Ranking 5 shapes of H₅⁴⁺

Shape I: Sites 1–5 are fixed at (0,1,0), (0,1,2), (1,0,1), (2,1,0) and (3,2,1), in units of 3.5/√3.
Shape II: Sites 1–5 are fixed at (0,0,1), (1,1,0), (2,0,1), (3,1,0) and (4,2,1), in units of 3.5/√3.
Shape III: Sites 1–5 are fixed at (0,0,1), (0,1,1), (1,1,1), (2,1,0) and (2,1,1), in units of 3.5.
Shape IV: Sites 1–5 are fixed at (0,2,1), (1,1,0), (1,1,2), (2,0,1) and (2,2,3), in units of 3.5/√3.
Shape V: Sites 1–5 are fixed at (0,2,1), (1,1,0), (2,0,1), (2,2,1) and (3,3,2), in units of 3.5/√3.
Each site holds a proton. An electron in ℝ³ has H = −½Δ − Σ Zᵢ/rᵢ in atomic units, Zᵢ being the 5 charges and rᵢ its distances to them. How do I, II, III, IV and V rank by the ground energy E, and by E + U with the nuclear repulsion U?

Bounds are rounded outwards (lower ones down, upper ones up). Differences and the percentage come from the printed bounds.

First, each one's point group, its repulsion, and the upper bound from an atomic orbital exp(−Zᵢrᵢ) on the best site:
I (C₁): U = 4/3.5 + 2/√(49/3) + 2/√(98/3) + 2/√(134.75/3) is in [2.28607, 2.28608]. Site 3 feels the potential 3/3.5 + 1/5.72 ≈ 1.03, and gives E ≤ −1.52.
II (C₁): U = 4/3.5 + 2/√(49/3) + 1/√(98/3) + 2/√(134.75/3) + 1/√(245/3) is in [2.22176, 2.22177]. Site 3 feels the potential 2/3.5 + 1/4.04 + 1/5.72 ≈ 0.994, and gives E ≤ −1.49.
III (C₂): U = 4/3.5 + 2/√24.5 + 1/7 + 2/√61.25 + 1/√73.5 is in [2.06196, 2.06197]. Site 3 feels the potential 2/3.5 + 2/4.95 ≈ 0.975, and gives E ≤ −1.47.
IV (Cs): U = 5/3.5 + 1/√(49/3) + 3/√(98/3) + 1/√(134.75/3) is in [2.35010, 2.35011]. Site 3 feels the potential 3/3.5 + 1/4.04 ≈ 1.10, and gives E ≤ −1.60.
V (Cs): U = 4/3.5 + 2/√(49/3) + 1/√(98/3) + 2/√(134.75/3) + 1/7 is in [2.25396, 2.25397]. Site 4 feels the potential 2/3.5 + 2/4.04 ≈ 1.07, and gives E ≤ −1.56.

By Lieb's monotonicity theorem, E can't fall if none of the 10 distances shrinks. No matching of equal nuclei does that for any two of I, II, III, IV and V.

Write E = −k²/2. Relative to −½Δ + k²/2, each k/rᵢ has the eigenvalue 1/n on the nth shell of Sturmians (hydrogen orbitals with exponent k) about its site. Raising these to 1/(N+1) past shell N can only strengthen the attraction, and dropping them only weaken it, so finite matrices enclose E (Birman–Schwinger). The table has these enclosures, and how many of the 10 pairs they order.
N | I | II | III | IV | V | by E | by E+U | time
2 | [−2.74, −0.92] | [−2.74, −0.90] | [−2.73, −0.83] | [−2.74, −0.93] | [−2.74, −0.91] | 0 | 0 | 70 ms
4 | [−1.79, −1.39] | [−1.78, −1.34] | [−1.74, −1.20] | [−1.80, −1.44] | [−1.79, −1.38] | 0 | 0 | 90 ms
6 | [−1.667, −1.570] | [−1.65, −1.52] | [−1.57, −1.42] | [−1.697, −1.625] | [−1.670, −1.577] | 2 | 1 | 0.3 s
9 | [−1.642, −1.616] | [−1.613, −1.584] | [−1.524, −1.488] | [−1.675, −1.653] | [−1.644, −1.618] | 9 | 9 | 3.2 s

N = 9 leaves open I/V in E, and II/V in E + U. The ground state is invariant under its point group, and the same shells give a floor ρ under the second invariant level. So an invariant Gaussian trial function with variance σ² has Temple's E ≥ ⟨H⟩ − σ²/(ρ − ⟨H⟩).
I: 565 functions (8.8 s) give E ≤ ⟨H⟩ ≤ −1.631680 and σ² ≤ 2.18×10⁻⁵; with ρ = −1.48, E(I) ≥ −1.631680 − 2.18×10⁻⁵/0.15168 ≥ −1.63183.
II: 565 functions (8.7 s) give E ≤ ⟨H⟩ ≤ −1.602147 and σ² ≤ 2.67×10⁻⁵; with ρ = −1.47, E(II) ≥ −1.602147 − 2.67×10⁻⁵/0.132147 ≥ −1.60235.
V: 359 functions (6.2 s) give E ≤ ⟨H⟩ ≤ −1.633609 and σ² ≤ 2.59×10⁻⁵; with ρ = −1.48, E(V) ≥ −1.633609 − 2.59×10⁻⁵/0.153609 ≥ −1.63378.

With the best bounds above, the differences in E are V − IV in [0.019, 0.042], I − V in [0.00177, 0.00210], II − I in [0.02933, 0.02969] and III − II in [0.078, 0.115]. So IV < V < I < II < III. The widest enclosure is 28% of the least difference between IV and III, 0.129. Despite a smaller U, V binds the electron better than I. The differences in E + U are II − III in [0.045, 0.082], V − II in [0.00055, 0.00096], I − V in [0.03387, 0.03422] and IV − I in [0.020, 0.043]. So III < II < V < I < IV.